Bose–Bose mixture on the honeycomb lattice at filling 1/2 + 1/2

Each site of the infinite honeycomb lattice holds any number of bosons a and b, with n = n_a + n_b. A site has 3 neighbours.
H = −Σ_⟨ij⟩ K_ij + Σ u_i, with K_ij = a_i†a_j + b_i†b_j + h.c. and u = (5/2)n_a(n_a − 1) + 5n_b(n_b − 1) + 10n_a n_b.
Bound e, the lowest energy per site at mean density ⟨n_a⟩ = 1/2 and ⟨n_b⟩ = 1/2.

Bounds and percentage ranges are rounded outwards (lower ends down, upper ends up). Gaps and other percentages come from the printed numbers.

Anderson's bound writes H as a sum of overlapping cluster Hamiltonians h, each at least its lowest level. A chemical potential handles the density: replacing u by v = u + 0.3n_a − 0.3n_b shifts e by 0. Each h conserves N = Σ n, so small N can be diagonalized (levels at or near the minimum are rounded down, to certified floors). For the tail of large N, h is bounded by a sum of one-site floors, since ±K_ij ≤ n_i + n_j, and minimizing over the composition gives u ≥ (5/2)n² − (5/2)n_a − 5n_b. Of the coefficients of n_a and n_b, the lower is used for n.
A bond has h = −K₁₂ + (1/3)(v₁ + v₂). On |a, b⟩, |ab, 0⟩ (symmetrized) it is [0, −2; −2, 10/3]. For N = 0…6 the lowest levels, with their (N_a, N_b), are 0, −1.1 (0, 1), −1.1368 (0, 2), −0.546 (3, 0), 0.838 (4, 0), 3.041 (5, 0), 6.061 (6, 0). For whole n the floor is (5/6)n² − (83/30)n ≥ 3n − 9.8 on each end, so h ≥ 3N − 19.6, which is at least 1.4 from N = 7 on. So e ≥ 3/2 × (−1.1368) ≥ −1.706.

For the star of bonds around a site, let h be 0.6u − 0.73n_a − 1.36n_b at the centre, plus the mean of 0.4u − 0.25n_a − 0.33n_b − 1.5K over its 3 neighbours. For N = 0…7 the lowest levels, with their (N_a, N_b), are 0, −1.803 (0, 1), −2.35 (0, 2), −2.634 (0, 3), −2.6364 (0, 4), −2.635 (5, 0), −2.422 (6, 0), −2.003 (7, 0), and none is below −1.375 from there to N = 15. For whole n the floor is 1.5n² − 5.86n ≥ 2n − 10.08 on the centre and (1/3)n² − (383/300)n ≥ 2n − 8.05 on each of 3 tips, so h ≥ 2N − 34.23, which is at least −2.23 from N = 16 on. The stars add up to H with u replaced by u − 0.98n_a − 1.69n_b, so e ≥ 1.335 − 2.6364 ≥ −1.302.

Trial states bound e from above. The best Gutzwiller product of one-site states that was found without phase separation has probabilities P(0), P(1), … ≈ 0.155, 0.696, 0.142, 0.007, <0.001, … with |⟨a⟩| = 0.60 and |⟨b⟩| = 0.54. From its unrounded amplitudes, on-site energy 1.209 and hopping −1.946 give e ≤ −0.737. Products of clusters of 2 sites, holding 1/3 of the bonds, give −0.786. Those of 3 sites, holding 4/9 of the bonds, give −0.807. Separating the species, each at density 1, in a cluster product, gives 1/2 × (−1.398) + 1/2 × (−0.549), or e ≤ −0.973.

In the table, a cluster's bonds first have equal weights within a class, each with its share of its ends. Then each u, n_a, n_b and bond gets its own weight. The chemical potential is optimized for every entry. Sectors up to the listed N are certified one by one, on symmetric states, which hold the lowest level by Perron–Frobenius. Gaps from the reweighted bounds to −0.973 are relative to T = 2.13, the size of the hopping energy in the phase-separated state.
clusters | sites | N ≤ | states in the largest sector | e ≥ (equal) | e ≥ (reweighted) | gap | seconds
bonds | 2 | 18 | 50 | −1.703 | −1.703 | 34% | 0.4
pairs of adjacent bonds | 3 | 11 | 300 | −1.454 | −1.423 | 21% | 1
stars | 4 | 18 | 8522 | −1.324 | −1.300 | 15% | 17

Once averaged over the lattice's symmetries, a state has the same ⟨n⟩, ⟨u⟩ and ⟨K⟩ throughout each class, and reweighting exploits that. The optimum of the equally weighted stars has these uncertified averages:
part | averages | its best share of the class's u or K
α: 1 site of degree 3 | ⟨n⟩ = 1.00, ⟨u⟩ = 1.03 | 0.60
β: 3 sites of degree 1 | ⟨n⟩ = 1.00, ⟨u⟩ = 0.86 | 0.40
3 bonds α–β | ⟨K⟩ = 1.51 | 1.00
After reweighting, ⟨u⟩ = 1.00 on sites and ⟨K⟩ = 1.53 on bonds. Leaving the weights of n or of u unoptimized gives −1.322 or −1.312. With all weights free, also making equivalent sites agree on every P(n) up to n = 4 adds nothing visible. At the reweighted optimum (−1.300) the 4-site cluster has N = 3, 4 and 5 with weights 0.14, 0.72 and 0.14. Thus −1.300 ≤ e ≤ −0.973, and the Gutzwiller bound is too high by 11% to 27% of T.

With the hopping scaled by s, using reweighted pairs of adjacent bonds:
s | e ≥ | Gutzwiller e ≤
1/4 | −0.103 | 0.000
1/2 | −0.413 | −0.031
3/4 | −0.870 | −0.303
5/4 | −2.037 | −1.260
3/2 | −2.688 | −1.837
2 | −4.052 | −3.085
As e is concave in s, the true hopping energy at s = 1 is at least (−4.052 + 0.973)/1 = −3.079 and at most (−0.973 + 0.103)/0.75 = −1.16.